Heat-bath dynamics of sequences of 4 letters with forbidden neighbours

Each site of an infinite chain holds one of a, b, c, d. There may be no string bd, cc or db. A configuration's weight has a factor 3 for each a and 3 for each d. At rate 1 each site is redrawn given all the others. Bound the generator's gap Δ in equilibrium.

All bounds are rounded outwards (lower ones down, upper ones up). The percentage width comes from the printed bounds, as does the percentage after “at least”, which is rounded down.

Minus the generator is H = Σhᵢ, with projectors hᵢ = 1 − (conditional average over site i). In each context, with a dot for that site, the odds of a:b:c:d are
3:1:1:3 in a·a
3:1:1:0 in a·b b·a b·b
3:1:0:3 in a·c c·a c·c
3:0:1:3 in a·d d·a d·d
3:1:0:0 in b·c c·b
3:0:1:0 in b·d d·b
1:0:0:1 in c·d d·c
The moves connect all fillings of 2 or more sites, so only constants are invariant.

Path coupling gives Δ ≥ κ if a one-site difference between two copies always heals faster, by κ, than it spreads. The same update rule extends to forbidden configurations, so the copies may pass through those. The difference heals at rate 1, and spreads at the total variation by which it shifts a neighbour's law. When the site beyond is a, b, c, d, that is:
difference | either side | worst total
a/b | 3/8, 0, 3/7, 3/7 | 6/7
a/c | 1/8, 1/5, 0, 1/7 | 2/5
a/d | 1/8, 1/5, 1/7, 0 | 2/5
b/c | 3/7, 1/5, 3/7, 1/2 | 1
b/d | 3/7, 1/5, 1/2, 3/7 | 1
c/d | 1/7, 1/4, 1/7, 1/7 | 1/2
So κ = 1 − 1 = 0, which fails.

H² is H plus anticommutators, and only nearby ones can be negative. They obey {hᵢ,hⱼ} ≥ −c(hᵢ + hⱼ), with c the largest canonical correlation below 1 between the two sites, given the rest. The leading cases, one for each nonzero value:
context | joint weights | c²
a··a | [[9,3,3,9], [3,1,1,0], [3,1,0,3], [9,0,3,9]] | (1225x − 9)(3136x² − 361x + 9) = 0, x = 0.0786
a··b | [[9,3,3,0], [3,1,1,0], [3,1,0,0], [9,0,3,0]] | 5600x² − 596x + 9 = 0, x = 0.0882
a··c | [[9,3,0,9], [3,1,0,0], [3,1,0,3], [9,0,0,9]] | 7840x² − 933x + 18 = 0, x = 0.0948
a··d | [[9,0,3,9], [3,0,1,0], [3,0,0,3], [9,0,3,9]] | (224x − 3)(49x − 3) = 0, x = 3/49
b··b | [[9,3,3,0], [3,1,1,0], [3,1,0,0], [0,0,0,0]] | 1/25
b··c | [[9,3,0,9], [3,1,0,0], [3,1,0,3], [0,0,0,0]] | 3/35
b··d | [[9,0,3,9], [3,0,1,0], [3,0,0,3], [0,0,0,0]] | 4480x² − 552x + 9 = 0, x = 0.104
c··c | [[9,3,0,9], [3,1,0,0], [0,0,0,0], [9,0,0,9]] | 3136x² − 436x + 9 = 0, x = 0.114
d··d | [[3,0,1,3], [0,0,0,0], [1,0,0,1], [3,0,1,3]] | 1/49
So c ≤ 0.338: H² ≥ (1 − 2c)H gives Δ ≥ 0.324.

The transfer matrix on a, b, c, d is [[3,1,1,3], [3,1,1,0], [3,1,0,3], [3,0,1,3]]. From (x² − x − 1)(x² − 6x − 9) = 0 its top eigenvalue is 3 + 3√2, with left vector (1, 0.2071, 0.2929, 0.9142) and right (1, 0.6213, 0.8787, 0.9142). Unrounded, these give P(aa) = 0.186, P(ab) = 0.0386, P(ac) = 0.0546, P(ad) = 0.170, P(ba) = 0.0386, P(bb) = 0.00800, P(bc) = 0.0113, P(ca) = 0.0546, P(cb) = 0.0113, P(cd) = 0.0499, P(da) = 0.170, P(dc) = 0.0499, P(dd) = 0.156, which add up to 1 before rounding.

Upper bounds. A test function Σₓe^(ikx)uₓ gives Δ ≤ f/S, its Dirichlet form over its variance, per site. Below, [w] is 1 where the string w occurs and 0 elsewhere. For u = [b] at k = 0, f sums probability × rate × |change|² over one direction of each move that contributes: a(b→a)a 0.0257 × 3/8 × 1; a(b→a)b 0.00533 × 3/5 × 1; a(b→a)c 0.00754 × 3/7 × 1; a(c→b)a 0.0257 × 1/8 × 1; a(c→b)b 0.00533 × 1/5 × 1; a(d→b)a 0.0772 × 1/8 × 1; a(d→b)c 0.0226 × 1/7 × 1; b(b→a)a 0.00533 × 3/5 × 1; b(b→a)b 0.00110 × 3/5 × 1; b(b→a)c 0.00156 × 3/4 × 1; b(c→b)a 0.00533 × 1/5 × 1; b(c→b)b 0.00110 × 1/5 × 1; c(b→a)a 0.00754 × 3/7 × 1; c(b→a)b 0.00156 × 3/4 × 1; c(b→a)c 0.00221 × 3/7 × 1; c(d→b)a 0.0226 × 1/7 × 1; c(d→b)c 0.00662 × 1/7 × 1. S is the Fourier sum of the covariances at all distances, and both come from unrounded values. The best few distinct bounds from each length of string, with k the best multiple of π/2 or π/3 for each u:
u | mean | covariance at distance 0, 1, … | k | S | f | Δ ≤
[b] | 0.0579 | 0.0546, 0.00464, 0.00217 | 0 | 0.0690 | 0.0491 | 0.712
[c] | 0.116 | 0.102, −0.0134, 0.00204 | π | 0.134 | 0.0980 | 0.732
[b] − [c] | −0.0579 | 0.170, −0.0180, 0.00513 | π | 0.21775 | 0.15826 | 0.727
[b] − [d] | −0.318 | 0.333, 0.0625, 0.0158 | 0 | 0.4980 | 0.2994 | 0.602
[ab] | 0.0386 | 0.0371, −0.00149, 0.000717 | 0 | 0.0357 | 0.0394 | 1.11
[dd] | 0.156 | 0.132, 0.0403, 0.00246 | 0 | 0.221 | 0.249 | 1.13
Optimizing u on 2, 3, 4, 5 sites (9, 30, 99, 327 parameters, 0.4 s) gives Δ ≤ 0.5643, 0.5570, 0.55679, 0.55677 at k = 0.

Lower bounds. Let εₘ be the least nonzero level of m consecutive terms with the worst fixed boundary. Terms more than 1 apart commute, so their products are ≥ 0, and ‖h‖ ≤ 1. Squaring the block and adding its translates, as Knabe did, then gives Δ ≥ (mεₘ − 1)/(m − 1). Gosset and Mozgunov's weights j(m + 1 − j) on the terms give (25/21)(ε₄ − 1/5) at m = 4. A semidefinite program also finds a γ for which H² − γH splits into positive m-term pieces and positive distant products, so Δ ≥ γ.
m | largest matrix | εₘ ≥ | that boundary | Knabe | Gosset–Mozgunov | unknowns in the program | γ | seconds
2 | 13 | 0.6626 | c…c | 0.3252 | 0.3252 | 39 | 0.413 | 0.06
3 | 43 | 0.6132 | b…b | 0.4198 | 0.435 | 579 | 0.5491 | 0.3
4 | 142 | 0.6000 | b…c | 7/15 | 10/21 | 6846 | 0.55587 | 67

So 0.55587 ≤ Δ ≤ 0.55677, a width of 0.16% of the upper bound. The level ε₄ exceeds Δ by at least 7.7%.